Eight particles with a linear potential: the lowest level of each permutation symmetry

Eight particles of equal mass move in the three-dimensional continuum at zero total momentum, with H = Σpᵢ²/2m + Σv(rᵢⱼ) over 28 pairs and v(r) = r. Units are ħ = m = 1. Functions of their positions are sorted by Young diagrams, from the symmetric [8] to the antisymmetric [1,1,1,1,1,1,1,1]. Bound the bottom E of the spectrum for each diagram with at most four rows. Which orderings follow?

Bounds and ranges are rounded outwards (lower ends down, upper ends up). Gaps come from the printed numbers.

Pairs. At zero total momentum H is the sum over pairs of ap² + v with a = 2/8 (Hall–Post), so an even pair is above that operator's lowest even level, and an odd pair above its lowest odd one. These are at least 1.472 and 2.117. On average, even pairs outnumber odd ones by the diagram's content, Σ(column − row).
Stars. H is also half the sum, over each choice of a central particle, of the others moving independently around it in ap² + v with a = 1/7 (Lévy-Leblond). They must fill its levels as if each column of the diagram were one kind of fermion. Let Fₙ be the sum of the lowest n states; labels such as 1p count the levels within a partial wave. A column of length n then contributes [(8 − n)Fₙ + nFₙ₋₁]/2. The lowest states are at or above 1.222 (1s) and 1.757 (1p ×3).
diagram | content | even, odd pairs | pairs: E ≥
[8] | 28 | 28, 0 | 41.21
[7,1] | 20 | 24, 4 | 43.79
[6,2] | 14 | 21, 7 | 45.73
[6,1,1] | 12 | 20, 8 | 46.37
[5,3] | 10 | 19, 9 | 47.02
[5,2,1] | 7 | 17.5, 10.5 | 47.98
[5,1,1,1] | 4 | 16, 12 | 48.95
[4,4] | 8 | 18, 10 | 47.66
[4,3,1] | 4 | 16, 12 | 48.95
[4,2,2] | 2 | 15, 13 | 49.60
[4,2,1,1] | 0 | 14, 14 | 50.24
[3,3,2] | 0 | 14, 14 | 50.24
[3,3,1,1] | −2 | 13, 15 | 50.89
[3,2,2,1] | −4 | 12, 16 | 51.53
[2,2,2,2] | −8 | 10, 18 | 52.82
Stars beat pairs for none of these; for [2,2,2,2] they give 4 F₄ + 4 F₃ ≥ 44.91.

Upper bounds come from one determinant for each column, a product that has exactly that symmetry because the columns fill nested sets of oscillator orbitals, the lowest being exp(−r²/2s), filled in the order x, y, z, xx, xy, xz, yy, …. With Q quanta, their internal kinetic energy is (Q + 10.5)/2s, and their potential energy is a sum of Talmi integrals Iₖ, the means of v in the densities r²ᵏ exp(−r²/2s). As v is concave in r², any tangent α + λr² lies above it, and that solvable problem bounds E from the same side (envelope theory). The gap to the best lower bound is relative to the trial state's kinetic energy.
diagram | Q | ⟨V⟩ | s | E ≤ | envelope: E ≤ | gap
[8] | 0 | 28I₀ | 0.381 | 41.36 | 43.69 | 1.1%
[7,1] | 1 | 24I₀ + 4I₁ | 0.392 | 43.98 | 46.42 | 1.3%
[6,2] | 2 | (83/4)I₀ + (13/2)I₁ + (3/4)I₂ | 0.403 | 46.53 | 49.07 | 5.2%
[6,1,1] | 2 | 20I₀ + 8I₁ | 0.403 | 46.58 | 49.07 | 1.4%
[5,3] | 3 | (73/4)I₀ + (15/2)I₁ + (9/4)I₂ | 0.413 | 49.01 | 51.65 | 12%
[5,2,1] | 3 | 17I₀ + 10I₁ + I₂ | 0.412 | 49.10 | 51.65 | 6.8%
[5,1,1,1] | 3 | 16I₀ + 12I₁ | 0.412 | 49.17 | 51.65 | 1.3%
[4,4] | 4 | (33/2)I₀ + 7I₁ + (9/2)I₂ | 0.423 | 51.43 | 54.17 | 22%
[4,3,1] | 4 | (59/4)I₀ + (21/2)I₁ + (11/4)I₂ | 0.422 | 51.55 | 54.17 | 15%
[4,2,2] | 4 | 14I₀ + 12I₁ + 2I₂ | 0.422 | 51.60 | 54.17 | 12%
[4,2,1,1] | 4 | (53/4)I₀ + (27/2)I₁ + (5/4)I₂ | 0.421 | 51.65 | 54.17 | 8.2%
[3,3,2] | 5 | 12I₀ + 12I₁ + 4I₂ | 0.43 | 54.02 | 56.64 | 21%
[3,3,1,1] | 5 | (45/4)I₀ + (27/2)I₁ + (13/4)I₂ | 0.43 | 54.08 | 56.64 | 18%
[3,2,2,1] | 5 | (21/2)I₀ + 15I₁ + (5/2)I₂ | 0.43 | 54.13 | 56.64 | 14%
[2,2,2,2] | 6 | (31/4)I₀ + (33/2)I₁ + (15/4)I₂ | 0.437 | 56.60 | 59.05 | 20%

What follows. The bounds order 72 of the 105 pairs of diagrams, through chains of these steps: [8] is below [7,1]; [7,1] is below [6,2] and [6,1,1]; [6,2] and [6,1,1] are below [5,3], [5,2,1], [5,1,1,1], [4,4] and [4,3,1]; [5,3], [5,2,1] and [5,1,1,1] are below [4,2,2], [4,2,1,1], [3,3,2], [3,3,1,1] and [3,2,2,1]; [4,4] is below [3,2,2,1] and [2,2,2,2]; [4,3,1], [4,2,2] and [4,2,1,1] are below [2,2,2,2]. Among them are [6,1,1] < [5,3], [6,1,1] < [4,4] and [5,1,1,1] < [4,2,2], where neither diagram comes from the other by moving boxes downwards. The step from [8] to [7,1] costs between 2.43 and 2.77.